Elementary eigenfunctions of Li²⁺ beside an antiproton at E = −1/2

An electron in ℝ³ has H = −½Δ − 3/r_A + 1/r_B in atomic units, with A and B fixed R apart. In ξ = (r_A+r_B)/R and η = (r_B−r_A)/R, some eigenfunctions are an exponential times a polynomial. At which distances does that happen for axial angular momentum 0 and energy −1/2? Which levels are these, and what bounds follow at other R?

Bounds are rounded outwards (lower ones down, upper ones up). Slacks come from the printed bounds.

Put p = (1/2)R and ψ = f(ξ)g(η). Then 2r_Ar_B(H + 1/2) acts on fg as X + Y, where
X = −(ξ²−1)∂² − 2ξ∂ + p²(ξ²−1) − 4pξ and Y = −(1−η²)∂² + 2η∂ + p²(1−η²) − 8pη,
the last coefficients being R times the charges' sum 2 and difference 4. A solution needs Xf = αf and Yg = −αg. With s = ξ − 1, X acts as follows on the powers of s that multiply e^(−ps):
1 → −2p − 2ps,
s → −2 + (2p − 2)s.
So it keeps polynomials of degree 1. In w = −η − 1, −Y has the same form, and keeps those of degree 3:
1 → −6p − 6pw,
w → −2 + (−2p − 2)w − 4pw²,
w² → −8w + (2p − 6)w² − 2pw³,
w³ → −18w² + (6p − 12)w³.

The leading minors of α minus the first tridiagonal matrix are
α + 2p,
α² + 2α − 4p².
The leading minors of α minus the second tridiagonal matrix are
α + 6p,
α² + 8pα + 2α + 12p²,
α³ + 6pα² + 8α² − 4p²α + 12pα + 12α − 24p³ − 120p²,
α⁴ + 20α³ − 40p²α² + 108α² − 528p²α + 144α + 144p⁴ − 1440p².
Eliminating α, the two determinants share a root, for p ≠ 0, exactly when 4p² − 3 = 0. That has one positive root. The zeros of f on ξ > 1 and of g on |η| < 1 then say which level it is, by Sturm's theorem, and it is named after its united-atom limit.

p ≈ 0.8660, R₀ in [1.732, 1.7321], α ≈ −3.00: f ≈ (ξ+0.58)e^(−pξ) has no node and g ≈ (η+4.18)(η+1.73)(η−0.72)e^(pη) has one node, so this is 2pσ.

By the virial theorem the product RE falls along a level as R grows. So (−1/2)R₀/R is a lower bound at every R < R₀, and an upper bound at every R > R₀. Here it is beside enclosures from long Laguerre and Legendre series with proved tails, the slack being its distance from their nearer end:
level | R | bound | enclosure | slack/(−E)
2pσ | 1.6 | E ≥ −0.5413 | [−0.4831, −0.4830] | 12%
2pσ | 1.8 | E ≤ −0.4811 | [−0.5097, −0.5096] | 5.6%